The order of the low levels of Be₂H⁷⁺ (isosceles triangle with apex angle 30°, R = 0.8 bohr)

Two electrons move in the continuum around fixed nuclei: Be(1) and Be(2) are each a distance R from H, at an angle of 30°, where R = 0.8. In atomic units Ĥ = h₁ + h₂ + 1/r₁₂, with h = −∇²/2 − 4/r_Be(1) − 1/r_H − 4/r_Be(2). Energies omit the nuclear repulsion, 16/0.4141 + 2·4/0.8 ≈ 48.64. The point group is C2v, with Be(1) at (0, 0.21, −0.09), H at (0, 0, 0.69) and Be(2) at (0, −0.21, −0.09). Levels are numbered 1¹A₁, 2¹A₁, … in each sector. How much of their order can be proved?

Bounds are rounded outwards (lower ones down, upper ones up). Gaps come from the printed numbers.

The states of h below −3.2 are counted by the eigenvalues above 1 of its Birman–Schwinger kernel. Expanding that in 1518 Sturmians, with a bound on the rest, shows that eigenvalue number 15 is at most 0.918, so there are only 14: 7×a₁ + 3×b₂ + 3×b₁ + a₂. Gaussian orbitals |i⟩ approximate those, and 3×b₂ + 3×b₁ + 5×a₁ + a₂ more allow for correlation. Bounds on their residuals prove h ≥ Σ eᵢ|i⟩⟨i| − 3.2(1 − P), where P projects on all 26. These are the main ones used below, with their radius about the centre of charge, their mean inverse distance from each kind of centre (which shows where they sit) and their e:

orbital | √⟨r²⟩ | ⟨1/r_Be(1)⟩ | ⟨1/r_H⟩ | e
1a₁ | 0.362 | 3.77 | 1.29 | −20.455
1b₂ | 0.550 | 2.90 | 1.17 | −11.393
2a₁ | 0.741 | 1.63 | 1.95 | −8.804
1b₁ | 0.755 | 1.66 | 1.10 | −8.190
3a₁ | 1.0 | 1.40 | 0.92 | −7.022
2b₂ | 1.3 | 1.11 | 0.93 | −4.854
4a₁ | 1.2 | 1.06 | 1.20 | −4.717
3b₂ | 1.3 | 0.99 | 0.81 | −4.455
1a₂ | 1.3 | 0.97 | 0.80 | −4.378
5a₁ | 1.3 | 0.96 | 0.87 | −4.355
2b₁ | 1.3 | 0.92 | 0.96 | −4.341
6a₁ | 1.7 | 0.82 | 0.86 | −4.081

Without repulsion a configuration has its bare energy, the sum of its e. A state with an electron outside P is only known to lie above −20.455 − 3.2 = −23.655, a ceiling on every bound from these orbitals. Bazley's projection restores part of the repulsion: by Cauchy–Schwarz, 1/r₁₂ is at least the operator that is (Q r₁₂ Q)⁻¹ on a set Q of configurations and 0 elsewhere, so that replacement lowers every level. Here Q holds all 676 products, and the true Ĥ in the same space gives upper bounds (10 s). Each gap is relative to the level's distance below the one-electron ion at −20.453.

level | leading configuration (uncertified) | its bare energy | lower | upper | gap
1¹A₁ | (1a₁)² over 99% | −20.455 − 20.455 = −40.910 | −38.295 | −38.106 | 1.1%
1³B₂ | 1a₁ 1b₂ over 99% | −20.455 − 11.393 = −31.848 | −30.199 | −30.161 | 0.39%
1¹B₂ | 1a₁ 1b₂ 98% | −20.455 − 11.393 = −31.848 | −29.438 | −29.232 | 2.3%
1³A₁ | 1a₁ 2a₁ 99% | −20.455 − 8.804 = −29.259 | −27.889 | −27.865 | 0.32%
2¹A₁ | 1a₁ 2a₁ 98% | −20.455 − 8.804 = −29.259 | −27.667 | −27.589 | 1.1%
1³B₁ | 1a₁ 1b₁ 99% | −20.455 − 8.190 = −28.645 | −27.247 | −27.223 | 0.35%
1¹B₁ | 1a₁ 1b₁ 98% | −20.455 − 8.190 = −28.645 | −27.020 | −26.950 | 1.1%
2³A₁ | 1a₁ 3a₁ 99% | −20.455 − 7.022 = −27.477 | −26.357 | −26.338 | 0.32%
3¹A₁ | 1a₁ 3a₁ 97% | −20.455 − 7.022 = −27.477 | −26.193 | −26.123 | 1.2%
2³B₂ | 1a₁ 2b₂ 99% | −20.455 − 4.854 = −25.309 | −24.442 | −24.392 | 1.3%
2¹B₂ | 1a₁ 2b₂ 98% | −20.455 − 4.854 = −25.309 | −24.354 | −24.246 | 2.8%
3³A₁ | 1a₁ 4a₁ 99% | −20.455 − 4.717 = −25.172 | −24.234 | −24.173 | 1.6%
4¹A₁ | 1a₁ 4a₁ 98% | −20.455 − 4.717 = −25.172 | −24.216 | −24.141 | 2.0%
3³B₂ | 1a₁ 3b₂ 99% | −20.455 − 4.455 = −24.910 | −24.036 | −23.978 | 1.6%
3¹B₂ | 1a₁ 3b₂ 99% | −20.455 − 4.455 = −24.910 | −24.017 | −23.945 | 2.1%
1³A₂ | 1a₁ 1a₂ over 99% | −20.455 − 4.378 = −24.833 | −23.959 | −23.898 | 1.8%
2³B₁ | 1a₁ 2b₁ over 99% | −20.455 − 4.341 = −24.796 | −23.950 | −23.900 | 1.5%
1¹A₂ | 1a₁ 1a₂ over 99% | −20.455 − 4.378 = −24.833 | −23.950 | −23.882 | 2.0%
4³A₁ | 1a₁ 5a₁ 98% | −20.455 − 4.355 = −24.810 | −23.945 | −23.886 | 1.7%
2¹B₁ | 1a₁ 2b₁ over 99% | −20.455 − 4.341 = −24.796 | −23.938 | −23.882 | 1.6%
5¹A₁ | 1a₁ 5a₁ 99% | −20.455 − 4.355 = −24.810 | −23.933 | −23.867 | 1.9%
5³A₁ | 1a₁ 6a₁ 98% | −20.455 − 4.081 = −24.536 | −23.803 | −23.766 | 1.1%

The same calculation puts every other level at −23.755 or above, so exactly 11·1 + 11·3 = 44 states lie lower, counting each level's spin and spatial degeneracy. The proved order is 1¹A₁ < 1³B₂ < 1¹B₂ < 1³A₁ < 2¹A₁ < 1³B₁ < 1¹B₁ < 2³A₁ < 3¹A₁ < 2³B₂ < 2¹B₂ < {3³A₁, 4¹A₁} < {3³B₂, 3¹B₂, 1³A₂, 2³B₁, 1¹A₂, 4³A₁, 2¹B₁, 5¹A₁} < 5³A₁, with chains of overlapping enclosures in braces. Within braces, 3³B₂ lies below 1³A₂, 2³B₁, 1¹A₂, 4³A₁, 2¹B₁ and 5¹A₁; 3¹B₂ lies below 2¹B₁ and 5¹A₁.

Separate Temple–Lehmann bounds with correlated Gaussians narrow 1¹A₁ to [−38.1140058, −38.1139697], 1³B₂ to [−30.1641860, −30.1641216], 1¹B₂ to [−29.2514888, −29.2514167], 2¹A₁ to [−27.59789, −27.59728] and 3¹A₁ to [−26.13496, −26.13424].

Where one configuration makes up at least half of both a triplet and a singlet of the same symmetry, the best of these enclosures test Hund's rule. The means are those of the pure configuration in each spin:

configuration | levels | ⟨r₁₂⟩ | ⟨1/r₁₂⟩ | singlet − triplet | lower level
1a₁ 1b₂ | 1³B₂, 1¹B₂ | 0.681, 0.500 | 1.71, 2.77 | [0.9126328, 0.9127693] | triplet
1a₁ 2a₁ | 1³A₁, 2¹A₁ | 0.821, 0.741 | 1.43, 1.76 | [0.26711, 0.29172] | triplet
1a₁ 1b₁ | 1³B₁, 1¹B₁ | 0.808, 0.726 | 1.46, 1.80 | [0.203, 0.297] | triplet
1a₁ 3a₁ | 2³A₁, 3¹A₁ | 1.00, 0.979 | 1.16, 1.42 | [0.20304, 0.22276] | triplet
1a₁ 2b₂ | 2³B₂, 2¹B₂ | 1.32, 1.31 | 0.924, 1.05 | [0.038, 0.196] | triplet
1a₁ 4a₁ | 3³A₁, 4¹A₁ | 1.17, 1.17 | 1.01, 1.06 | [−0.043, 0.093] | undecided
1a₁ 3b₂ | 3³B₂, 3¹B₂ | 1.26, 1.26 | 0.942, 0.985 | [−0.039, 0.091] | undecided
1a₁ 1a₂ | 1³A₂, 1¹A₂ | 1.25, 1.24 | 0.949, 0.976 | [−0.052, 0.077] | undecided
1a₁ 2b₁ | 2³B₁, 2¹B₁ | 1.29, 1.29 | 0.910, 0.933 | [−0.038, 0.068] | undecided
1a₁ 5a₁ | 4³A₁, 5¹A₁ | 1.26, 1.26 | 0.936, 0.967 | [−0.047, 0.078] | undecided